Density-matrix bounds for CHSF as the C–S bond stretches, (8e, 8o)

The model geometry is planar Cs, with these bond lengths in Å: C–S 1.60; C–F 1.32; C–H 1.10. Angles: F–C–S 124°, H–C–S 126°. From there C–S is set to r = 1.4, 1.6, 1.9, 2.3, 2.7, 3.2 and 4 Å, the pieces moving rigidly. At each point H is the Coulomb Hamiltonian of 8 electrons in the 8 natural orbitals of a ¹A′ CASSCF/def2-SVP solution, with 12 inner orbitals (10 a′, 2 a″) kept full. This finite model is defined by its integrals in double precision, and its lower bounds say nothing about the continuum.

Orbitals at 1.6 Å (Cs labels; main atomic weights):
1 (a′): σ(C–F, C–H); F 2p 40%, C 2s 34%
2 (a′): σ(C–F, C–H); C 2p 37%, F 2p 29%, H 1s 26%
3 (a′): σ(C–S); S 3p 46%, C 2p 40%
4 (a″): π(C–S); S 3p 59%, C 2p 39%
5 (a″): π*(C–S); C 2p 56%, S 3p 39%
6 (a′): σ*(C–S); C 2s 41%, S 3p 32%
7 (a′): σ*(C–S, C–F, C–H); C 2p 36%, H 1s 29%, S 3p 9%
8 (a′): σ*(C–F, C–H); C 2p 47%, H 1s 21%, non-valence 12%

E(r) is H's lowest singlet eigenvalue, in millihartree (mEh) from −535.141 hartree. The correlation energy will mean its depth below the restricted Hartree–Fock solution of H that is reached from Φ, the closed-shell determinant of these orbitals with most weight in that state. How do the lower bounds hold up along this path, and do MP2 or coupled cluster fall below them?

Energy bounds are rounded outwards (lower ones down, upper ones up), and MP2, CCSD and CCSD(T) energies towards E. The bounds' gaps, and the percentages that follow, come from the printed numbers.

⟨H⟩ is linear in the one- and two-electron density matrices (the moments), so its minimum under conditions that every state obeys is a lower bound, here certified in interval arithmetic. The minimizing moments are called the optimum. With annihilators a, occupations n = a†a and their total N, ⟨B†B⟩ ≥ 0 for any linear combination B of monomials aa (D), a†a† (Q) or a†a (G). For aaa (T1) or a†aa (T2), the three-electron terms cancel in ⟨B†B + BB†⟩ ≥ 0. The moments are spin-invariant, and obey the sum rules ⟨X(N − 8)⟩ = ⟨XS_z⟩ = 0 for X = 1 or a†a.

Full CI gives the trial state Ψ (¹A′), which is numerically exact, so the gaps below are the lower bounds' own slack.
r | natural occupations | weight of Φ | correlation energy | E ≤
1.4 Å | 1.98 1.98 1.98 1.95 0.05 0.02 0.02 0.02 | 0.95 | 92.1 | −49.264
1.6 Å | 1.98 1.98 1.97 1.93 0.08 0.03 0.02 0.02 | 0.93 | 105 | −106.704
1.9 Å | 1.98 1.98 1.95 1.86 0.15 0.05 0.02 0.02 | 0.88 | 127 | −69.952
2.3 Å | 1.98 1.98 1.86 1.69 0.31 0.14 0.02 0.02 | 0.77 | 141 | 11.273
2.7 Å | 1.98 1.98 1.64 1.36 0.64 0.36 0.02 0.02 | 0.55 | 132 | 61.474
3.2 Å | 1.98 1.98 1.33 1.10 0.90 0.67 0.02 0.02 | 0.32 | 134 | 81.940
4 Å | 1.98 1.98 1.08 1.02 0.98 0.92 0.02 0.02 | 0.21 | 141 | 87.133

Lower bounds, with each gap as a share of the correlation energy:
r | DQ | DQG | DQG+T1 | DQG+T1+T2
1.4 Å | −427 (410%) | −60.07 (12%) | −51.58 (2.5%) | −49.488 (0.24%)
1.6 Å | −516 (390%) | −120.34 (13%) | −109.81 (3.0%) | −107.059 (0.34%)
1.9 Å | −559 (385%) | −87.92 (14%) | −75.03 (4.0%) | −70.751 (0.63%)
2.3 Å | −640 (462%) | −11.7 (16%) | 3.49 (5.5%) | 9.326 (1.4%)
2.7 Å | −712 (586%) | 39.9 (16%) | 54.06 (5.6%) | 59.632 (1.4%)
3.2 Å | −771 (637%) | 65.21 (12%) | 77.23 (3.5%) | 81.292 (0.48%)
4 Å | −844 (660%) | 74.31 (9.1%) | 83.96 (2.3%) | 86.907 (0.16%)
mean seconds | 0.2 | 0.3 | 0.6 | 4.3

Next is the DQG optimum, uncertified. An eigenvalue is the least value of a condition's mean square over B with coefficients of norm 1 (– if above −10⁻⁵).
r | DQG gap | largest difference from Ψ's occupations | T1 eigenvalue | T2 eigenvalue | gap closed by T1
1.4 Å | 10.806 | 0.0061 | −0.0064 | −0.0099 | 79%
1.6 Å | 13.636 | 0.0091 | −0.0082 | −0.012 | 77%
1.9 Å | 17.968 | 0.013 | −0.012 | −0.017 | 72%
2.3 Å | 22.973 | 0.020 | −0.024 | −0.037 | 66%
2.7 Å | 21.574 | 0.080 | −0.040 | −0.058 | 66%
3.2 Å | 16.73 | 0.077 | −0.060 | −0.096 | 72%
4 Å | 12.823 | 0.050 | −0.060 | −0.10 | 75%

At 1.6 Å, Ψ has the leading weights |22220000⟩ 0.930, |22202000⟩ 0.028, |22111100⟩ 0.0085 (digits are occupations of that point's natural orbitals, in order). The DQG optimum violates T1, for example on orbitals 1 [σ(C–F, C–H)], 4 [π(C–S)] and 5 [π*(C–S)]. For B = a₅↑a₄↑a₁↑ (braces are anticommutators), {B†, B} = n₁↑n₄↑n₅↑ + (1−n₁↑)(1−n₄↑)(1−n₅↑) = 1 − n₁↑ − n₄↑ − n₅↑ + n₁↑n₄↑ + n₁↑n₅↑ + n₄↑n₅↑ has the mean 0.001 in Ψ, but −0.002 in that optimum. Alone, this inequality gives E ≥ −120.19, closing 1.1% of the gap.

That optimum also violates T2, for example on orbitals 1, 2 [σ(C–F, C–H)] and 5 [π*(C–S)]. Take B₁ = a†₁↓a₅↓a₂↑ and B₂ = a†₂↓a₅↓a₁↑.
rounded mean of | Ψ | DQG
{B₁†, B₁} = (1−n₁↓)n₂↑n₅↓ + n₁↓(1−n₂↑)(1−n₅↓) = n₁↓ − n₁↓n₂↑ − n₁↓n₅↓ + n₂↑n₅↓ | 0.0081 | 0.0105
{B₂†, B₂} = n₁↑(1−n₂↓)n₅↓ + (1−n₁↑)n₂↓(1−n₅↓) | 0.0054 | 0.0007
{B₁†, B₂} = −[n₅↓ + (1−n₅↓)]a†₂↑a†₂↓a₁↓a₁↑ = −a†₂↑a†₂↓a₁↓a₁↑ | −0.0040 | −0.0052
In the last column the cross term's size exceeds the Cauchy–Schwarz limit √(0.0105×0.0007) = 0.0027. For B = B₁ + 2B₂, ⟨B†B + BB†⟩ = 0.0105 + 4×0.0007 − 4×0.0052 = −0.0075, against 0.0137 in Ψ. Alone, this 2×2 block gives E ≥ −120.30, closing 0.3% of the gap.

At 2.3 Å, where the DQG gap is largest in mEh, Ψ has the leading weights |22220000⟩ 0.772, |22202000⟩ 0.108, |22111100⟩ 0.048. The DQG optimum violates T2, for example on orbitals 3 [σ(C–S)], 5 [π*(C–S)] and 6 [σ*(C–S)]. Take B₁ = a†₃↓a₆↑a₃↑ and B₂ = a†₅↓a₆↑a₅↑.
rounded mean of | Ψ | DQG
{B₁†, B₁} = n₃↑(1−n₃↓)n₆↑ + (1−n₃↑)n₃↓(1−n₆↑) = n₃↓ − n₃↑n₃↓ + n₃↑n₆↑ − n₃↓n₆↑ | 0.017 | 0.010
{B₂†, B₂} = n₅↑(1−n₅↓)n₆↑ + (1−n₅↑)n₅↓(1−n₆↑) | 0.005 | −0.003
{B₁†, B₂} = [n₆↑ + (1−n₆↑)]a†₃↑a†₅↓a₅↑a₃↓ = a†₃↑a†₅↓a₅↑a₃↓ | 0.006 | 0.012
The last column's −0.003 for B₂ is already impossible, and the cross term makes it worse. For B = B₁ − B₂, ⟨B†B + BB†⟩ = 0.010 − 0.003 − 2×0.012 = −0.017, against 0.010 in Ψ. Alone, this 2×2 block gives E ≥ −11.3, closing 1.7% of the gap.

That optimum also violates T1, for example on orbitals 3 [σ(C–S)], 4 [π(C–S)] and 6 [σ*(C–S)]. For B = a₆↑a₄↑a₃↑, {B†, B} = n₃↑n₄↑n₆↑ + (1−n₃↑)(1−n₄↑)(1−n₆↑) = 1 − n₃↑ − n₄↑ − n₆↑ + n₃↑n₄↑ + n₃↑n₆↑ + n₄↑n₆↑ has the mean 0.001 in Ψ, but −0.006 in that optimum. Alone, this inequality gives E ≥ −11.4, closing 1.3% of the gap.

At 4 Å, Ψ has the leading weights |22111100⟩ 0.241, |22220000⟩ 0.209, |22202000⟩ 0.199. The DQG optimum violates T1, for example on orbitals 3 [σ(C–S)], 4 [π(C–S)], 5 [π*(C–S)] and 6 [σ*(C–S)]. Take B₁ = a₆↑a₄↓a₄↑ and B₂ = a₅↑a₄↑a₃↓.
rounded mean of | Ψ | DQG
{B₁†, B₁} = n₄↑n₄↓n₆↑ + (1−n₄↑)(1−n₄↓)(1−n₆↑) = 1 − n₄↑ − n₄↓ − n₆↑ + n₄↑n₄↓ + n₄↑n₆↑ + n₄↓n₆↑ | 0.374 | 0.480
{B₂†, B₂} = n₃↓n₄↑n₅↑ + (1−n₃↓)(1−n₄↑)(1−n₅↑) | 0.165 | 0.025
{B₁†, B₂} = −[n₄↑ + (1−n₄↑)]a†₄↓a†₆↑a₅↑a₃↓ = −a†₄↓a†₆↑a₅↑a₃↓ | 0.247 | 0.179
In the last column the cross term's size exceeds the Cauchy–Schwarz limit √(0.480×0.025) = 0.110. For B = B₁ − 2B₂, ⟨B†B + BB†⟩ = 0.480 + 4×0.025 − 4×0.179 = −0.136, against 0.046 in Ψ. Alone, this 2×2 block gives E ≥ 74.37, closing 0.5% of the gap.

MP2, CCSD (iterated from the CISD amplitudes) and CCSD(T) are floating-point values for the same H, on the restricted Hartree–Fock solution that Φ relaxes to. A value below a lower bound is marked with the first rung that shows it. A – means that the method was not run, the reference being too poor, or did not converge. Unmarked values lie above E.
r | HOMO–LUMO gap (hartree) | MP2 | CCSD | CCSD(T)
1.4 Å | 0.71 | −31.0 | −48.64 | −49.02
1.6 Å | 0.57 | −84.9 | −105.45 | −106.26
1.9 Å | 0.43 | −39.2 | −66.2 | −69.10
2.3 Å | 0.37 | 84.7 | 23.2 | 9.1 < DQG+T1+T2
2.7 Å | 0.38 | 150.6 | 74.6 | 58.7 < DQG+T1+T2
3.2 Å | 0.36 | 178.2 | – | –
4 Å | 0.35 | 191.8 | – | –
CCSD(T) is below this H's exact energy at 2.3 Å and 2.7 Å, at 2.7 Å by at least 59.632 − 58.7 = 0.932 mEh (0.71% of the correlation energy).

One point's lower bound and another's upper bound enclose E(4 Å) − E(1.6 Å), which the trial energies put at 193.837.
conditions | at least | at most | width over that
DQG | 74.31 − (−106.704) = 181.014 | 87.133 − (−120.34) = 207.473 | 14%
DQG+T1 | 83.96 − (−106.704) = 190.664 | 87.133 − (−109.81) = 196.943 | 3.2%
DQG+T1+T2 | 86.907 − (−106.704) = 193.611 | 87.133 − (−107.059) = 194.192 | 0.30%
DQG proves that 1.6 Å is the lowest of these points in this orbital space, whereas DQ cannot rule out 1.4 Å, 1.9 Å, 2.3 Å, 2.7 Å, 3.2 Å or 4 Å.